Density-matrix bounds for cis-difluorodiazene (FNNF) as the N1–N2 bond stretches, (8e, 8o)

The model geometry is planar C2v, with these bond lengths in Å: N1–F1, N2–F2 1.36; N1–N2 1.21. Angle: F1–N1–N2 115°. Dihedral: F1–N1–N2–F2 0°. From there N1–N2 is set to r = 1, 1.21, 1.5, 1.8, 2.1, 2.4 and 3 Å, the pieces moving rigidly. At each point H is the Coulomb Hamiltonian of 8 electrons in the 8 natural orbitals of a ¹A₁ CASSCF/cc-pVDZ solution, with 12 inner orbitals (5 a₁, 1 a₂, 1 b₁, 5 b₂) kept full. This finite model is defined by its integrals in double precision, and its lower bounds say nothing about the continuum.

Orbitals at 1.21 Å (C2v labels; main atomic weights):
1 (a₁): σ(N1–N2); N 2p 89%
2 (a₁): σ(N–F); F 2p 55%, N 2p 43%
3 (b₂): σ(N–F); F 2p 69%, N 2p 30%
4 (b₁): π(N1–N2); N 2p 98%
5 (a₂): π*(N1–N2); N 2p 94%
6 (a₁): σ*(N–F); N 2p 40%, F 2p 37%
7 (b₂): mixed; N 2p 53%, F 2p 24%
8 (b₂): σ*(N1–N2); N 2p 70%, N 2s 20%

E(r) is H's lowest singlet eigenvalue, in millihartree (mEh) from −307.596 hartree. The correlation energy will mean its depth below the restricted Hartree–Fock solution of H that is reached from Φ, the closed-shell determinant of these orbitals with most weight in that state. How do the lower bounds hold up along this path, and do MP2 or coupled cluster fall below them?

Energy bounds are rounded outwards (lower ones down, upper ones up), and MP2, CCSD and CCSD(T) energies towards E. The bounds' gaps, and the percentages that follow, come from the printed numbers.

⟨H⟩ is linear in the one- and two-electron density matrices (the moments), so its minimum under conditions that every state obeys is a lower bound, here certified in interval arithmetic. The minimizing moments are called the optimum. With annihilators a, occupations n = a†a and their total N, ⟨B†B⟩ ≥ 0 for any linear combination B of monomials aa (D), a†a† (Q) or a†a (G). For aaa (T1) or a†aa (T2), the three-electron terms cancel in ⟨B†B + BB†⟩ ≥ 0. The moments are spin-invariant, and obey the sum rules ⟨X(N − 8)⟩ = ⟨XS_z⟩ = 0 for X = 1 or a†a.

Full CI gives the trial state Ψ (¹A₁), which is numerically exact, so the gaps below are the lower bounds' own slack.
r | natural occupations | weight of Φ | correlation energy | E ≤
1 Å | 1.99 1.96 1.96 1.94 0.06 0.04 0.03 0.01 | 0.93 | 136 | −29.832
1.21 Å | 1.98 1.96 1.95 1.92 0.08 0.05 0.04 0.02 | 0.91 | 163 | −163.804
1.5 Å | 1.96 1.95 1.94 1.81 0.19 0.07 0.05 0.04 | 0.84 | 217 | −116.351
1.8 Å | 1.96 1.95 1.83 1.58 0.42 0.17 0.05 0.04 | 0.70 | 290 | −53.50
2.1 Å | 1.96 1.96 1.57 1.29 0.71 0.43 0.05 0.04 | 0.48 | 382 | −29.613
2.4 Å | 1.96 1.96 1.33 1.12 0.88 0.67 0.04 0.04 | 0.32 | 471 | −27.974
3 Å | 1.96 1.96 1.12 1.03 0.97 0.88 0.04 0.04 | 0.22 | 584 | −29.802

Lower bounds, with each gap as a share of the correlation energy:
r | DQ | DQG | DQG+T1 | DQG+T1+T2
1 Å | −663 (466%) | −42.91 (9.6%) | −33.73 (2.9%) | −30.175 (0.25%)
1.21 Å | −1286 (688%) | −177.85 (8.6%) | −168.17 (2.7%) | −164.368 (0.35%)
1.5 Å | −2121 (924%) | −132.87 (7.6%) | −122.56 (2.9%) | −117.669 (0.61%)
1.8 Å | −2598 (877%) | −72.12 (6.4%) | −60.30 (2.3%) | −55.69 (0.76%)
2.1 Å | −2910 (754%) | −43.35 (3.6%) | −33.75 (1.1%) | −30.956 (0.35%)
2.4 Å | −3148 (662%) | −38.14 (2.2%) | −30.20 (0.47%) | −28.401 (0.091%)
3 Å | −3501 (594%) | −35.32 (0.94%) | −30.902 (0.19%) | −29.856 (0.0092%)
mean seconds | 0.2 | 0.3 | 0.7 | 3.5

Next is the DQG optimum, uncertified. An eigenvalue is the least value of a condition's mean square over B with coefficients of norm 1 (– if above −10⁻⁵).
r | DQG gap | largest difference from Ψ's occupations | T1 eigenvalue | T2 eigenvalue | gap closed by T1
1 Å | 13.078 | 0.0085 | −0.0084 | −0.011 | 70%
1.21 Å | 14.046 | 0.013 | −0.0081 | −0.011 | 69%
1.5 Å | 16.519 | 0.019 | −0.0089 | −0.016 | 62%
1.8 Å | 18.62 | 0.032 | −0.023 | −0.038 | 63%
2.1 Å | 13.737 | 0.022 | −0.037 | −0.060 | 70%
2.4 Å | 10.166 | 0.060 | −0.055 | −0.090 | 78%
3 Å | 5.518 | 0.049 | −0.062 | −0.10 | 80%

At 1.21 Å, Ψ has the leading weights |22220000⟩ 0.908, |22202000⟩ 0.030, |21120110⟩ 0.017 (digits are occupations of that point's natural orbitals, in order). The DQG optimum violates T2, for example on orbitals 2, 3 [σ(N–F)], 6 [σ*(N–F)] and 7 [mixed]. Take B₁ = a†₇↓a₆↑a₂↓ and B₂ = a†₆↓a₆↑a₃↓ (braces are anticommutators).
rounded mean of | Ψ | DQG
{B₁†, B₁} = n₂↓n₆↑(1−n₇↓) + (1−n₂↓)(1−n₆↑)n₇↓ = n₇↓ + n₂↓n₆↑ − n₂↓n₇↓ − n₆↑n₇↓ | 0.0132 | 0.0110
{B₂†, B₂} = n₃↓n₆↑(1−n₆↓) + (1−n₃↓)(1−n₆↑)n₆↓ | 0.0087 | 0.0031
{B₁†, B₂} = −[n₆↑ + (1−n₆↑)]a†₂↓a†₆↓a₇↓a₃↓ = −a†₂↓a†₆↓a₇↓a₃↓ | 0.0088 | 0.0081
In the last column the cross term's size exceeds the Cauchy–Schwarz limit √(0.0110×0.0031) = 0.0058. For B = B₁ − 2B₂, ⟨B†B + BB†⟩ = 0.0110 + 4×0.0031 − 4×0.0081 = −0.0090, against 0.0128 in Ψ. Alone, this 2×2 block gives E ≥ −177.76, closing 0.6% of the gap.

That optimum also violates T1, for example on orbitals 3 [σ(N–F)], 6 [σ*(N–F)] and 7 [mixed]. Take B₁ = a₇↑a₆↓a₃↑ and B₂ = a₇↑a₆↑a₃↓.
rounded mean of | Ψ | DQG
{B₁†, B₁} = n₃↑n₆↓n₇↑ + (1−n₃↑)(1−n₆↓)(1−n₇↑) = 1 − n₃↑ − n₆↓ − n₇↑ + n₃↑n₆↓ + n₃↑n₇↑ + n₆↓n₇↑ | 0.0080 | 0.0046
{B₂†, B₂} = n₃↓n₆↑n₇↑ + (1−n₃↓)(1−n₆↑)(1−n₇↑) | 0.0011 | −0.0001
{B₁†, B₂} = [n₇↑ + (1−n₇↑)]a†₃↑a†₆↓a₆↑a₃↓ = a†₃↑a†₆↓a₆↑a₃↓ | 0.0016 | 0.0033
The last column's −0.0001 for B₂ is already impossible, and the cross term makes it worse. For B = B₁ − 2B₂, ⟨B†B + BB†⟩ = 0.0046 − 4×0.0001 − 4×0.0033 = −0.0090, against 0.0060 in Ψ. Alone, this 2×2 block gives E ≥ −177.79, closing 0.4% of the gap.

At 1.8 Å, where the DQG gap is largest in mEh, Ψ has the leading weights |22220000⟩ 0.697, |22202000⟩ 0.153, |22111100⟩ 0.043. The DQG optimum violates T1, for example on orbitals 3 [σ(N1–N2)], 4 [π(N1–N2)], 5 [π*(N1–N2)] and 6 [σ*(N1–N2)]. Take B₁ = a₆↑a₃↓a₃↑ and B₂ = a₅↓a₄↑a₃↑.
rounded mean of | Ψ | DQG
{B₁†, B₁} = n₃↑n₃↓n₆↑ + (1−n₃↑)(1−n₃↓)(1−n₆↑) = 1 − n₃↑ − n₃↓ − n₆↑ + n₃↑n₃↓ + n₃↑n₆↑ + n₃↓n₆↑ | 0.003 | 0.000
{B₂†, B₂} = n₃↑n₄↑n₅↓ + (1−n₃↑)(1−n₄↑)(1−n₅↓) | 0.001 | −0.003
{B₁†, B₂} = [n₃↑ + (1−n₃↑)]a†₃↓a†₆↑a₅↓a₄↑ = a†₃↓a†₆↑a₅↓a₄↑ | 0.001 | 0.009
The last column's −0.003 for B₂ is already impossible, and the cross term makes it worse. For B = B₁ − B₂, ⟨B†B + BB†⟩ = 0.000 − 0.003 − 2×0.009 = −0.021, against 0.002 in Ψ. Alone, this 2×2 block gives E ≥ −71.31, closing 4.4% of the gap.

That optimum also violates T2, for example on orbitals 3 [σ(N1–N2)], 4 [π(N1–N2)], 5 [π*(N1–N2)] and 6 [σ*(N1–N2)]. Take B₁ = a†₆↓a₅↑a₄↑ and B₂ = a†₄↓a₄↑a₃↑.
rounded mean of | Ψ | DQG
{B₁†, B₁} = n₄↑n₅↑(1−n₆↓) + (1−n₄↑)(1−n₅↑)n₆↓ = n₆↓ + n₄↑n₅↑ − n₄↑n₆↓ − n₅↑n₆↓ | 0.002 | 0.001
{B₂†, B₂} = n₃↑n₄↑(1−n₄↓) + (1−n₃↑)(1−n₄↑)n₄↓ | 0.002 | −0.001
{B₁†, B₂} = −[n₄↑ + (1−n₄↑)]a†₄↓a†₅↑a₆↓a₃↑ = −a†₄↓a†₅↑a₆↓a₃↑ | −0.001 | −0.009
The last column's −0.001 for B₂ is already impossible, and the cross term makes it worse. For B = B₁ + B₂, ⟨B†B + BB†⟩ = 0.001 − 0.001 − 2×0.009 = −0.018, against 0.002 in Ψ. Alone, this 2×2 block gives E ≥ −71.41, closing 3.8% of the gap.

At 3 Å, Ψ has the leading weights |22111100⟩ 0.230, |22220000⟩ 0.217, |22202000⟩ 0.201. The DQG optimum violates T1, for example on orbitals 3 [σ(N1–N2)], 4 [π(N1–N2)], 5 [π*(N1–N2)] and 6 [σ*(N1–N2)]. Take B₁ = a₆↓a₆↑a₅↑ and B₂ = a₆↑a₄↓a₃↑.
rounded mean of | Ψ | DQG
{B₁†, B₁} = n₅↑n₆↑n₆↓ + (1−n₅↑)(1−n₆↑)(1−n₆↓) = 1 − n₅↑ − n₆↑ − n₆↓ + n₅↑n₆↑ + n₅↑n₆↓ + n₆↑n₆↓ | 0.382 | 0.499
{B₂†, B₂} = n₃↑n₄↓n₆↑ + (1−n₃↑)(1−n₄↓)(1−n₆↑) | 0.161 | 0.018
{B₁†, B₂} = −[n₆↑ + (1−n₆↑)]a†₅↑a†₆↓a₄↓a₃↑ = −a†₅↑a†₆↓a₄↓a₃↑ | −0.246 | −0.178
In the last column the cross term's size exceeds the Cauchy–Schwarz limit √(0.499×0.018) = 0.095. For B = B₁ + 2B₂, ⟨B†B + BB†⟩ = 0.499 + 4×0.018 − 4×0.178 = −0.141, against 0.042 in Ψ. Alone, this 2×2 block, the better of two tried, gives E ≥ −35.19, closing 2.4% of the gap.

MP2, CCSD (iterated from the CISD amplitudes) and CCSD(T) are floating-point values for the same H, on the restricted Hartree–Fock solution that Φ relaxes to. A value below a lower bound is marked with the first rung that shows it. Unmarked values lie above E.
r | HOMO–LUMO gap (hartree) | MP2 | CCSD | CCSD(T)
1 Å | 0.96 | 3.4 | −28.80 | −29.62
1.21 Å | 0.79 | −128.0 | −162.57 | −163.29
1.5 Å | 0.54 | −81.4 | −113.1 | −114.0
1.8 Å | 0.38 | −33.8 | −46.3 | −47.2
2.1 Å | 0.29 | −45.4 < DQG | −33.8 < DQG+T1 | −34.8 < DQG+T1
2.4 Å | 0.24 | −113.2 < DQG | −50.4 < DQG | −51.3 < DQG
3 Å | 0.18 | −353.9 < DQG | −64.7 < DQG | −65.3 < DQG
MP2 is below this H's exact energy at 2.1 Å, 2.4 Å and 3 Å, at 3 Å by at least −29.856 − (−353.9) = 324.044 mEh (55% of the correlation energy). CCSD is below this H's exact energy at 2.1 Å, 2.4 Å and 3 Å, at 3 Å by at least −29.856 − (−64.7) = 34.844 mEh (6.0% of the correlation energy). CCSD(T) is below this H's exact energy at 2.1 Å, 2.4 Å and 3 Å, at 3 Å by at least −29.856 − (−65.3) = 35.444 mEh (6.1% of the correlation energy).

One point's lower bound and another's upper bound enclose E(3 Å) − E(1.21 Å), which the trial energies put at 134.002.
conditions | at least | at most | width over that
DQG | −35.32 − (−163.804) = 128.484 | −29.802 − (−177.85) = 148.048 | 15%
DQG+T1 | −30.902 − (−163.804) = 132.902 | −29.802 − (−168.17) = 138.368 | 4.1%
DQG+T1+T2 | −29.856 − (−163.804) = 133.948 | −29.802 − (−164.368) = 134.566 | 0.46%
DQG proves that 1.21 Å is the lowest of these points in this orbital space, whereas DQ cannot rule out 1 Å, 1.5 Å, 1.8 Å, 2.1 Å, 2.4 Å or 3 Å.